Is there a complete gap above band 1 of a rectangular lattice with plane group pm?

An atom in the infinite continuum has H = −∇² + V with

V = −cos y − 0.5 cos x − 0.8 cos x sin y.

The coordinates are the phases bᵢ·r of the cell's reciprocal basis, so ∇² = ∂x² + 0.75∂y², with energies in units of ħ²b₁²/2m. Reciprocal vectors G = (h, j) have integer entries, and |G|² = h² + 0.75j². Bound Δ = min E₂(k) − max E₁(k), over the whole Brillouin zone of the primitive cell.

Bounds are rounded outwards (lower ones down, upper ones up), and squared distances are rounded up. Percentages and bounds on Δ come from the printed numbers, unless marked “before rounding” or “by slope”.

Term by term V ≥ −(1×1 + 0.5×1 + 0.8×1) = −2.3, and subdividing the cell proves V ≥ v = −1.79. Treated as separate oscillators (uncertified), the wells give Δ ≈ 1.4.

well at (in units of π) | per primitive cell | V | curvatures κ | quanta √(2κ) | lowest level
(0, 0.21) | 1 | −1.78 | 0.961, 1.00 | 1.39, 1.41 | −0.38

Symmetry and time reversal leave 1/4 of the zone, a quadrilateral with corners Γ = (0, 0), Y = (0, 1/2), X = (1/2, 0) and S = (1/2, 1/2), where |k|² ≤ 7/16. Plane waves up to a cutoff give upper bounds. On the rest H(k) ≥ d(G) = (|G| − |k|max)² − 1.79. If every d exceeds 0.4, subtracting Σ V|G⟩⟨G|V/(d − 0.4) over them (Schur) gives a lower matrix, whose levels below 0.4 are lower bounds at every k. Where a coarse search puts the edges, the two matrices give:

G² up to | waves | least d | E₁ at S | E₂ at X
3 | 11 | (√4 − 0.661)² − 1.79 ≈ 0.003 | ≤ −0.485, no lower bound | ≤ −0.001, no lower bound
6.75 | 23 | (√7 − 0.661)² − 1.79 ≈ 2.1 | [−0.564, −0.548] | [−0.0389, −0.0313]
13 | 51 | (√15.75 − 0.661)² − 1.79 ≈ 9.2 | [−0.554160, −0.554147] | [−0.033868, −0.033863]

With 51 waves, the symmetry points and corners show that Δ ≤ −0.033 + 0.555 = 0.522:

k | levels for V = 0 | E₁ | E₂
Γ | 0, 3/4 (×2) | [−0.635, −0.634] | [0.268, 0.269]
Y | 3/16 (×2) | [−0.624, −0.623] | [0.185, 0.186]
X | 1/4 (×2) | [−0.564, −0.563] | [−0.034, −0.033]
S | 7/16 (×4) | [−0.555, −0.554] | [−0.023, −0.022]

In between, use that H(k) − |k|² is affine in k. Cut the domain into six cells and freeze the lowest state of each centre. Its energy is at least E₁ and convex in k, so the corners prove E₁ ≤ −0.492:

corners | top Ritz value there
Γ, Y, (1/4, 1/4) | −0.587, −0.569, −0.582
Γ, (1/4, 0), (1/4, 1/4) | −0.615, −0.593, −0.574
(1/4, 0), X, (1/4, 1/4) | −0.590, −0.517, −0.571
(1/4, 1/4), Y, (1/4, 1/2) | −0.570, −0.602, −0.581
(1/4, 1/4), (1/4, 1/2), S | −0.567, −0.579, −0.506
(1/4, 1/4), X, S | −0.559, −0.507, −0.492

For E₂, cut the domain afresh, and in each cell add to the lower matrix a large multiple of the projector on the centre's lowest state. That has rank one, so the least eigenvalue μ is still at most E₂. For any point c, μ − |k − c|² is concave in k, so its least value at the corners bounds the whole cell. With rounded entries this gives E₂ ≥ −0.090:

corners | μ there | c | squared distance to c | least difference
Γ, Y, (1/4, 1/4) | 0.242, 0.149, 0.086 | (0.2, 0.3) | 0.108, 0.070, 0.005 | 0.079
Γ, (1/4, 0), (1/4, 1/4) | 0.264, 0.094, 0.089 | (0.25, 0.14) | 0.078, 0.015, 0.010 | 0.079
(1/4, 0), X, (1/4, 1/4) | 0.091, −0.072, 0.087 | X | 0.063, 0, 0.110 | −0.072
(1/4, 1/4), Y, (1/4, 1/2) | 0.089, 0.181, 0.087 | (0.25, 0.38) | 0.013, 0.074, 0.011 | 0.076
(1/4, 1/4), (1/4, 1/2), S | 0.085, 0.085, −0.060 | S | 0.110, 0.063, 0 | −0.060
(1/4, 1/4), X, S | 0.065, −0.046, −0.035 | (0.5, 0.24) | 0.063, 0.044, 0.051 | −0.090

Conversely, E₁ ≥ −0.554160 at S and E₂ ≤ −0.033863 at X, so Δ ≤ 0.520297. The slack is the distance to that, as a share of its size. Now bisect the worst cell repeatedly, each half keeping its parent's bound if that is better. Here the corner values and distances aren't rounded. For comparison, the last column uses only that √(E + 1.79) has slope at most 1 in k, with at least as many cells.

cells | max E₁ ≤ | min E₂ ≥ | Δ ≥ | slack | time | Δ ≥, by slope
2 + 2 | −0.418 | −0.124 | 0.294 | 43% | 12 ms | −1.166
6 + 6 | −0.492 | −0.087 | 0.405 | 22% | 51 ms | −0.553
24 + 24 | −0.5502 | −0.0368 | 0.5134 | 1.3% | 0.2 s | 0.065
100 + 100 | −0.554146 | −0.033868 | 0.520278 | 0.0037% | 0.98 s | 0.333

So 0.520278 ≤ Δ ≤ 0.520297, and the gap is complete. Before rounding, the cutoff's uncertainty in the two levels behind the upper bound makes up 92% of this interval. Discarding the cells whose bounds rule them out puts the maximum within 0.021 of S and the minimum within 0.07 of X, up to symmetry, so the gap is indirect. The oscillator estimate is about 2.7 times the gap.

The same proof at other depths gives:

V scaled by | max E₁ | min E₂ | Δ
0.25 | [0.224, 0.225] | [0.262, 0.264] | [0.037, 0.040]
0.5 | [−0.016, −0.014] | [0.200, 0.202] | [0.214, 0.218]
0.75 | [−0.277, −0.274] | [0.095, 0.097] | [0.369, 0.374]
1 | [−0.554160, −0.554146] | [−0.033868, −0.033863] | [0.520278, 0.520297]